Is the CCSD density matrix that of any state? ClBeF with Be–F at 2.4 Å, (8e, 8o)

The model geometry is linear, with these bond lengths in Å: Be–F 1.39; Be–Cl 1.81. From there Be–F is set to 2.4 Å, the pieces moving rigidly. H is the Coulomb Hamiltonian of 8 electrons in the 8 natural orbitals of a ¹A₁ CASSCF/def2-SVP solution, with 11 inner orbitals (7 a₁, 2 b₁, 2 b₂) kept full. This finite model is defined by its integrals in double precision, and its lower bounds say nothing about the continuum.

Orbitals (C2v labels; main atomic weights; outer means beyond the valence shells):
1 (a₁): σ(Be–Cl); Cl 3p 66%, Cl 3s 15%
2 (b₁), 3 (b₂): F 2pπ
4 (a₁): σ(Be–F); F 2p 81%, Be 2s 12%
5 (a₁): σ*(Be–F); Be 2s 42%, Be 2p 23%, non-valence 17%
6 (b₁), 7 (b₂): outer F pπ
8 (a₁): σ*(Be–Cl); Be 2p 43%, Be 2s 19%, non-valence 27%

The determinant Φ with occupations |22220000⟩ lies at −573.2974 hartree. E is H's lowest singlet eigenvalue, in millihartree (mEh) from there, and −E will be called the correlation energy. Which positivity conditions do the CCSD moments break, and does that take the CCSD energy below E?

Energy bounds are rounded outwards (lower ones down, upper ones up), and the Hartree–Fock, MP2, CCSD and CCSD(T) energies towards E. The bounds' gaps, and the percentages that follow, come from the printed numbers.

⟨H⟩ is linear in the one- and two-electron density matrices (the moments), so its minimum under conditions that every state obeys is a lower bound, here certified in interval arithmetic. The minimizing moments are called the optimum. With annihilators a, occupations n = a†a and their total N, ⟨B†B⟩ ≥ 0 for any linear combination B of monomials aa (D), a†a† (Q) or a†a (G). For aaa (T1) or a†aa (T2), the three-electron terms cancel in ⟨B†B + BB†⟩ ≥ 0. The moments are spin-invariant, and obey the sum rules ⟨X(N − 8)⟩ = ⟨XS_z⟩ = 0 for X = 1 or a†a.

Full CI (492 ¹A₁ functions) gives a state Ψ with the leading weights |22220000⟩ 0.951, |22202000⟩ 0.021, |21211100⟩ 0.0063, |22111010⟩ 0.0063, |21120110⟩ 0.0043, |02220002⟩ 0.0035. Ψ proves E ≤ −119.307 and is numerically exact, so a lower bound's gap to that is its own slack. MP2, CCSD (iterated from the CISD amplitudes) and CCSD(T) are floating-point values for the same H, on the restricted Hartree–Fock solution that Φ relaxes to. Its HOMO–LUMO gap is 0.81 hartree. In mEh from Φ, it lies at −0.419, MP2 at −117.032, CCSD at −118.061 and CCSD(T) at −118.741.

The CCSD moments are symmetrized matrix elements between its left (Λ) and right states. They obey the sum rules and give its energy, but since the two states differ, squares need not be positive. Like the optima, they are uncertified. In this selection, n with no arrow counts both spins, and S is an orbital's spin.
rounded mean of | Ψ | CCSD | DQG+T1+T2 | DQG
n₁ | 1.992 | 1.992 | 1.992 | 1.991
n₂, n₃ | 1.983 | 1.983 | 1.982 | 1.981
n₄ | 1.942 | 1.944 | 1.942 | 1.937
n₅ | 0.059 | 0.057 | 0.059 | 0.066
n₆, n₇ | 0.017 | 0.016 | 0.017 | 0.018
n₈ | 0.008 | 0.008 | 0.008 | 0.009
a†₅↑a†₅↓a₄↓a₄↑ | −0.146 | −0.144 | −0.146 | −0.156
a†₈↑a†₈↓a₁↓a₁↑ | −0.060 | −0.060 | −0.060 | −0.063
a†₆↑a†₆↓a₂↓a₂↑ | −0.052 | −0.052 | −0.053 | −0.056
S₄·S₅ | −0.009 | −0.009 | −0.009 | −0.008
S₂·S₆ | −0.008 | −0.008 | −0.008 | −0.008

An eigenvalue is the least value of a condition's mean square over B with coefficients of norm 1. For the CCSD moments:
condition | eigenvalue | its operator B
D | −0.00008 | 0.81 a₅↓a₅↑ − 0.38 a₆↓a₆↑ − 0.38 a₇↓a₇↑ + 0.13 a₈↓a₅↑ − 0.13 a₈↑a₅↓ + …
Q | −0.00011 | 0.97 a†₄↑a†₄↓ − 0.14 a†₂↑a†₂↓ − 0.14 a†₃↑a†₃↓ + 0.14 a†₅↑a†₅↓ + …
G | −0.00009 | 0.63 a†₄↑a₅↑ − 0.63 a†₄↓a₅↓ − 0.21 a†₂↑a₆↑ + 0.21 a†₂↓a₆↓ − 0.21 a†₃↑a₇↑ + …
T1 | above −10⁻⁵ | –
T2 | −0.00022 | 0.51 n₅↑a₄↑ + 0.40 n₅↓a₄↑ − 0.25 n₄↓a₄↑ + 0.24 a†₆↑a₅↑a₂↑ + 0.24 a†₇↑a₅↑a₃↑ + …

CCSD violates D, for example on orbitals 2 [F 2pπ], 4 [σ(Be–F)], 5 [σ*(Be–F)] and 6 [outer F pπ]. Take B₁ = a₄↑a₂↑ and B₂ = a₆↑a₅↑.
rounded mean of | Ψ | CCSD
B₁†B₁ = n₂↑n₄↑ | 0.96404 | 0.96484
B₂†B₂ = n₅↑n₆↑ | 0.00152 | 0.00107
B₁†B₂ = a†₂↑a†₄↑a₆↑a₅↑ | 0.03378 | 0.03277
In the last column the cross term's size exceeds the Cauchy–Schwarz limit √(0.96484×0.00107) = 0.03213. For B = B₁ − 27B₂, ⟨B†B⟩ = 0.96484 + 729×0.00107 − 54×0.03277 = −0.02471, against 0.24800 in Ψ.

CCSD violates Q, for example on orbitals 2 [F 2pπ], 4 [σ(Be–F)], 5 [σ*(Be–F)] and 6 [outer F pπ]. Take B₁ = a†₅↑a†₆↑ and B₂ = a†₂↑a†₄↑.
rounded mean of | Ψ | CCSD
B₁†B₁ = (1−n₅↑)(1−n₆↑) = 1 − n₅↑ − n₆↑ + n₅↑n₆↑ | 0.96366 | 0.96448
B₂†B₂ = (1−n₂↑)(1−n₄↑) = 1 − n₂↑ − n₄↑ + n₂↑n₄↑ | 0.00152 | 0.00108
B₁†B₂ = a₆↑a₅↑a†₂↑a†₄↑ = a†₂↑a†₄↑a₆↑a₅↑ | 0.03378 | 0.03277
In the last column the cross term's size exceeds the Cauchy–Schwarz limit √(0.96448×0.00108) = 0.03227. For B = B₁ − 27B₂, ⟨B†B⟩ = 0.96448 + 729×0.00108 − 54×0.03277 = −0.01778, against 0.24762 in Ψ.

CCSD violates G, for example on orbitals 2 [F 2pπ], 4 [σ(Be–F)], 5 [σ*(Be–F)] and 6 [outer F pπ]. Take B₁ = a†₆↑a₄↓, B₂ = a†₅↑a₂↓ and B₃ = a†₂↑a₅↓.
rounded mean of | Ψ | CCSD
B₁†B₁ = n₄↓(1−n₆↑) = n₄↓ − n₄↓n₆↑ | 0.96512 | 0.96593
B₂†B₂ = n₂↓(1−n₅↑) = n₂↓ − n₂↓n₅↑ | 0.96456 | 0.96539
B₃†B₃ = (1−n₂↑)n₅↓ = n₅↓ − n₂↑n₅↓ | 0.00259 | 0.00215
B₁†B₂ = a†₄↓a₆↑a†₅↑a₂↓ = −a†₄↓a†₅↑a₆↑a₂↓ | 0.00087 | 0.00086
B₁†B₃ = a†₄↓a₆↑a†₂↑a₅↓ = a†₂↑a†₄↓a₆↑a₅↓ | 0.04495 | 0.04401
B₂†B₃ = a†₂↓a₅↑a†₂↑a₅↓ = −a†₂↑a†₂↓a₅↓a₅↑ | 0.01390 | 0.01380
For B = 3B₁ + B₂ − 61B₃, the last column gives ⟨B†B⟩ = 9×0.96593 + 0.96539 + 3721×0.00215 + 6×0.00086 − 366×0.04401 − 122×0.01380 = −0.12719, against 1.14575 in Ψ.

The lower bounds L are:
conditions | L | gap over −E | seconds
DQ | −648.783 | 444% | 0.2
DQG | −123.273 | 3.3% | 0.4
DQG+T1 | −121.383 | 1.7% | 0.8
DQG+T1+T2 | −119.560 | 0.21% | 4.2
Each comes with an identity ⟨H⟩ − L = a sum of squares, which holds for any moments that obey the sum rules. Split by condition, the certificates found give, in mEh:
certificate | moments | D | Q | G | T1 | T2 | rounding | ⟨H⟩ − L
DQ | Ψ | 249.261 | 280.214 | – | – | – | 0.001 | 529.476
DQ | CCSD | 244.318 | 286.404 | – | – | – | 0.000 | 530.722
DQG | Ψ | 0.388 | 0.325 | 3.251 | – | – | 0.002 | 3.966
DQG | CCSD | 0.383 | 0.272 | 4.557 | – | – | 0.000 | 5.212
DQG+T1 | Ψ | 0.059 | 0.077 | 1.627 | 0.311 | – | 0.002 | 2.076
DQG+T1 | CCSD | −0.003 | 0.077 | 2.911 | 0.338 | – | −0.001 | 3.322
DQG+T1+T2 | Ψ | 0.000 | 0.000 | 0.125 | 0.001 | 0.125 | 0.002 | 0.253
DQG+T1+T2 | CCSD | 0.000 | 0.000 | 0.658 | 0.002 | 0.839 | 0.000 | 1.499

CCSD is at least 1.246 mEh above E (about 1.0% of −E), although no state has its moments. CCSD(T) is at least 0.566 mEh above E (about 0.47% of −E). MP2 is at least 2.275 mEh above E (about 1.9% of −E).